Five strictly correlated electrons in a dome-shaped dot with a Gaussian core

In the continuous plane, five electrons have a density ρ that is the sum of a part ∝ exp(−r²), holding 2, and a part ∝ (1 − r²/36)² for r < 6, holding 3. Pairs at distance d repel with w = 1/d − 1/√(d² + 4). V is the least mean repulsion of any plan, a joint distribution of the 5 positions with density ρ.

Bounds on V are rounded outwards (lower ones down, upper ones up), and percentages come from the printed numbers unless stated otherwise.

A first bound uses only ∫r²ρ = 2·1 + 3·9 = 29. As Σ_{i<j} d² = 5Σ|r_i|² − |Σr_i|², the mean d² of the 10 pairs is at most (1/2)·29 = 14.5, and since w is falling and convex in d², V is at least 10 times w at that d²: V ≥ 0.301.

Upper bounds. The mean number N(r) within r is 1, 2, … at r = 0.751, 1.28, 2.16, 3.32. Cut ρ into 2000 thin annuli of equal weight, deal them into 400 equally likely configurations, optimize each one's angles and rotate it at random. Placing electrons at N(r) = t, 1 + t, 2 + t, … for 0 < t < 1 gives V ≤ 0.91636, the zigzag t, 2 − t, 2 + t, 4 − t, 4 + t gives 0.85970, and annealing the deal gives 0.85188 (6 s).

Lower bounds. Suppose w ≥ g = u(r) + u(r′) + Σ_{l≤L} K_l(r, r′) cos lθ at all radii and mutual angles θ, where each kernel K_l is positive semidefinite. Summed over all pairs and self-pairs, its term is a sum of squared multipole moments, which average at least those of ρ (zero for l > 0). So V ≥ 4∫ρu + ½∬ρρK₀ − ½Σ∫ρK_l(r, r). A semidefinite program finds g in 18 radial splines, and interval arithmetic checks it everywhere, lowering it slightly where needed. Gaps to the best plan are relative to its repulsion:
L | unknowns | V ≥ | gap | time | g at r = r′ = 1.7
0 | 171 | 0.62788 | 26% | 6 s | 0.0406
1 | 342 | 0.83195 | 2.3% | 7 s | 0.0882 + 0.0608 cos θ
2 | 513 | 0.84919 | 0.32% | 7 s | 0.1103 + 0.0883 cos θ + 0.0168 cos 2θ
3 | 684 | 0.84924 | 0.31% | 8 s | 0.1103 + 0.0884 cos θ + 0.0168 cos 2θ
4 | 855 | 0.84948 | 0.28% | 9 s | 0.1101 + 0.0883 cos θ + 0.0167 cos 2θ + 0.0001 cos 3θ
6 | 1197 | 0.84971 | 0.25% | 13 s | 0.1103 + 0.0875 cos θ + 0.0160 cos 2θ + 0.0009 cos 5θ
8 | 1539 | 0.84972 | 0.25% | 18 s | 0.1102 + 0.0873 cos θ + 0.0160 cos 2θ + 0.0009 cos 5θ
Terms of g under 0.00005 in size are left out.

So 0.84972 ≤ V ≤ 0.85188. What follows is uncertified. In the best plan, multipole fluctuations account for 13% of the unrounded gap (l = 0), 13% (l = 1) and 15% (l = 2). The rest is any other l, w − g on the plan's pairs, and discretization.

The bound's derivative approximates the Kantorovich potential v = δV/δρ; a trap −v would balance the repulsion. The last three columns are averages over the best plan, for an electron at r and for the count within r:
r | N(r) | ρ | v − v(4.6) | outward force | distance to nearest neighbour | count's variance
0.3 | 0.19 | 0.66 | 0.997 | 0.35 | 1.5 | 0.16
0.55 | 0.60 | 0.55 | 0.896 | 0.47 | 1.4 | 0.24
0.79 | 1.08 | 0.42 | 0.778 | 0.51 | 1.4 | 0.08
1 | 1.51 | 0.31 | 0.672 | 0.50 | 1.5 | 0.25
1.3 | 2.03 | 0.19 | 0.531 | 0.44 | 1.6 | 0.45
1.7 | 2.55 | 0.10 | 0.377 | 0.33 | 1.8 | 0.25
2.1 | 2.95 | 0.069 | 0.264 | 0.24 | 2.2 | 0.19
2.7 | 3.48 | 0.051 | 0.150 | 0.15 | 2.6 | 0.25
3.2 | 3.90 | 0.041 | 0.0889 | 0.10 | 2.9 | 0.43
3.9 | 4.42 | 0.027 | 0.0337 | 0.061 | 3.5 | 0.25
4.6 | 4.79 | 0.014 | 0 | 0.037 | 4.1 | 0.17

How closely the rounded series for g follow w at r = r′ = 1.7:
θ | w | L = 1 | L = 2 | L = 4 | L = 8
15° | 1.7652 | 0.1469 | 0.2101 | 0.2099 | 0.2086
30° | 0.6787 | 0.1409 | 0.1952 | 0.1949 | 0.1930
45° | 0.3495 | 0.1312 | 0.1727 | 0.1725 | 0.1713
60° | 0.2073 | 0.1186 | 0.1461 | 0.1458 | 0.1463
75° | 0.1357 | 0.1039 | 0.1186 | 0.1184 | 0.1198
90° | 0.0962 | 0.0882 | 0.0935 | 0.0934 | 0.0942
105° | 0.0729 | 0.0725 | 0.0729 | 0.0729 | 0.0729
120° | 0.0587 | 0.0578 | 0.0578 | 0.0577 | 0.0581
150° | 0.0444 | 0.0355 | 0.0422 | 0.0420 | 0.0434
180° | 0.0406 | 0.0274 | 0.0388 | 0.0384 | 0.0380

Each program's dual is a relaxed pair distribution. In any plan 5 + 2⟨Σ_{i<j} cos lθ⟩ is a mean square, but these distributions need to keep it nonnegative only for l ≤ L:
l | L = 1 | L = 2 | L = 4 | L = 8 | plan
1 | 0.5 | 0.9 | 0.8 | 0.8 | 1.3
2 | −8 | 1.4 | 1.2 | 1.3 | 0.7
3 | 13 | 4 | 3 | 3 | 1.4
4 | 10 | 13 | 13 | 13 | 14
5 | −0.7 | 1.4 | −0.8 | 1.2 | 1.5
6 | 7 | 7 | 7 | 6 | 6

Some of the plan's configurations, as radii and angles from the outermost, with their repulsion before rounding:
2.9 at 0°, 2.6 at 85°, 1.6 at 275°, 1.4 at 174°, 0.21 at 36°: repulsion 0.876
3.4 at 0°, 2.8 at 89°, 1.7 at 274°, 1.1 at 173°, 0.38 at 22°: repulsion 0.871
4.0 at 0°, 2.6 at 91°, 1.9 at 273°, 0.90 at 176°, 0.50 at 11°: repulsion 0.840
4.8 at 0°, 2.3 at 91°, 2.2 at 270°, 0.77 at 180°, 0.60 at 1°: repulsion 0.807
4.0 at 0°, 3.8 at 109°, 1.1 at 289°, 1.0 at 179°, 0.70 at 52°: repulsion 0.869